Ground-state positivity for the transverse-field Ising model on an open chain of five sites

Each site has a spin ½ with Pauli matrices X, Y, Z, and a string is a product of these. Without a trial state, bound ⟨O⟩ from below in every ground state, for
  (a) H = Z₁Z₂ + 2Z₂Z₃ + 2Z₃Z₄ + Z₄Z₅ − 2X₁ − 5X₂ − 5X₃ − 5X₄ − 2X₅
    O = X₁
  (b) H = −2Z₁Z₂ − 2Z₂Z₃ − 2Z₃Z₄ − 2Z₄Z₅ − X₁ − X₂ − X₃ − X₄ − X₅
    O = Z₁Z₂
  (c) H = −3Z₁Z₂ − Z₂Z₃ − Z₃Z₄ − 3Z₄Z₅ − X₁ − 5X₂ − 2X₃ − 5X₄ − X₅
    O = X₄
  (d) H = 2Z₁Z₂ + 2Z₂Z₃ + 2Z₃Z₄ + 2Z₄Z₅ − X₁ − X₂ − X₃ − X₄ − X₅
    O = X₂

Lower bounds are rounded down. Percentages come from the rounded numbers as printed.

(a) No operator A can lower a ground state's energy E₀, so ⟨A†[H, A]⟩ = ⟨A†(H − E₀)A⟩ ≥ 0. Write Re for the Hermitian part. Squares have nonnegative means in any state. Take
  A₁ = 7Z₁ − 6iY₁
    [H, A₁] = −12X₁Z₂ + 28iY₁ − 24Z₁
    Re(A₁†[H, A₁]) = −336 − 72Z₁Z₂ + 340X₁
  A₂ = 4 + 9Z₁Z₂ − 8iY₁Z₂
    A₂†A₂ = 161 + 72Z₁Z₂ − 144X₁
Let W = Re(A₁†[H, A₁]) + A₂†A₂, and compare it with O term by term:
operator | coefficient in W | in 196·O
X₁ | 340 − 144 = 196 | 196
Z₁Z₂ | −72 + 72 = 0 | 0
1 | −336 + 161 = −175 | 0
So 196·O = W + 175. As ⟨W⟩ ≥ 0, ⟨O⟩ ≥ 25/28 ≥ 0.8928.

Numerically (uncertified) the mean is 0.989, of which the bound proves 90%.

(b) A commutator with H has mean 0 in any eigenstate. Take
  A₁ = 5Y₁ − 3iX₁Z₂ + 4iZ₁
    [H, A₁] = 20iX₁Z₂ − 20Y₁ − 10iZ₁ + 6X₁Y₂
    Re(A₁†[H, A₁]) = −200 + 160Z₁Z₂ + 130X₁ + 18X₂ + 24Y₁Y₂
  A₂ = 9Z₁Z₂ − 10X₂ − 7iY₁Z₂ − 5iZ₁Y₂
    A₂†A₂ = 255 − 126X₁ − 90X₂ + 140Y₁Y₂ − 100Z₁Z₂ + 70X₁X₂
  i[H, Y₁Z₂]/2 = −2X₁ + Z₁Z₂ − Y₁Y₂, whose mean is 0
Let W = 5Re(A₁†[H, A₁]) + A₂†A₂ + 260(i[H, Y₁Z₂]/2):
operator | in W | in 960·O
Z₁Z₂ | 5·160 − 100 + 260 = 960 | 960
X₁ | 5·130 − 126 + 260·(−2) = 4 | 0
X₂ | 5·18 − 90 = 0 | 0
Y₁Y₂ | 5·24 + 140 + 260·(−1) = 0 | 0
X₁X₂ | 70 | 0
1 | 5·(−200) + 255 = −745 | 0
So 960·O = W + 745 − 4X₁ − 70X₁X₂. As ⟨W⟩ ≥ 0 and no string's mean exceeds 1 in size, ⟨O⟩ ≥ (745 − 4 − 70)/960 = 671/960 ≥ 0.6989.

Numerically the mean is 0.834, of which the bound proves 84%.

(c) Take
  A₁ = 5Y₄ + 7iZ₄ + iX₄Z₅
    [H, A₁] = 10iZ₃X₄ + 2Z₃Y₄Z₅ + 30iX₄Z₅ − 64Y₄ − 50iZ₄ − 2X₄Y₅
    Re(A₁†[H, A₁]) = −640 + 52Z₃Z₄ + 20Z₃Z₅ + 86Z₄Z₅ + 698X₄ + 2X₅ − 14Z₃X₄Z₅ − 14Y₄Y₅
  i[H, Y₄Z₅]/2 = −Z₃X₄Z₅ − 3X₄ + 5Z₄Z₅ − Y₄Y₅, whose mean is 0
Let W = Re(A₁†[H, A₁]) − 14(i[H, Y₄Z₅]/2):
operator | in W | in 740·O
X₄ | 698 − 14·(−3) = 740 | 740
Z₃Z₄ | 52 | 0
Z₃Z₅ | 20 | 0
Z₄Z₅ | 86 − 14·5 = 16 | 0
X₅ | 2 | 0
Z₃X₄Z₅ | −14 − 14·(−1) = 0 | 0
Y₄Y₅ | −14 − 14·(−1) = 0 | 0
1 | −640 | 0
So 740·O = W + 640 − 52Z₃Z₄ − 20Z₃Z₅ − 16Z₄Z₅ − 2X₅. Thus ⟨O⟩ ≥ (640 − 52 − 20 − 16 − 2)/740 = 55/74 ≥ 0.7432.

Numerically the mean is 0.879, of which the bound proves 85%.

(d) Take
  A₁ = Y₂ + 4iZ₂
    [H, A₁] = −4iZ₁X₂ − 4iX₂Z₃ − 2iZ₂ − 8Y₂
    Re(A₁†[H, A₁]) = −16 − 4Z₁Z₂ − 4Z₂Z₃ + 34X₂
Let W = 7Re(A₁†[H, A₁]):
operator | in W | in 238·O
X₂ | 7·34 = 238 | 238
Z₁Z₂ | 7·(−4) = −28 | 0
Z₂Z₃ | 7·(−4) = −28 | 0
1 | 7·(−16) = −112 | 0
So 238·O = W + 112 + 28Z₁Z₂ + 28Z₂Z₃. Thus ⟨O⟩ ≥ (112 − 28 − 28)/238 = 4/17 ≥ 0.2352.

Numerically the mean is 0.335, of which the bound proves 70%.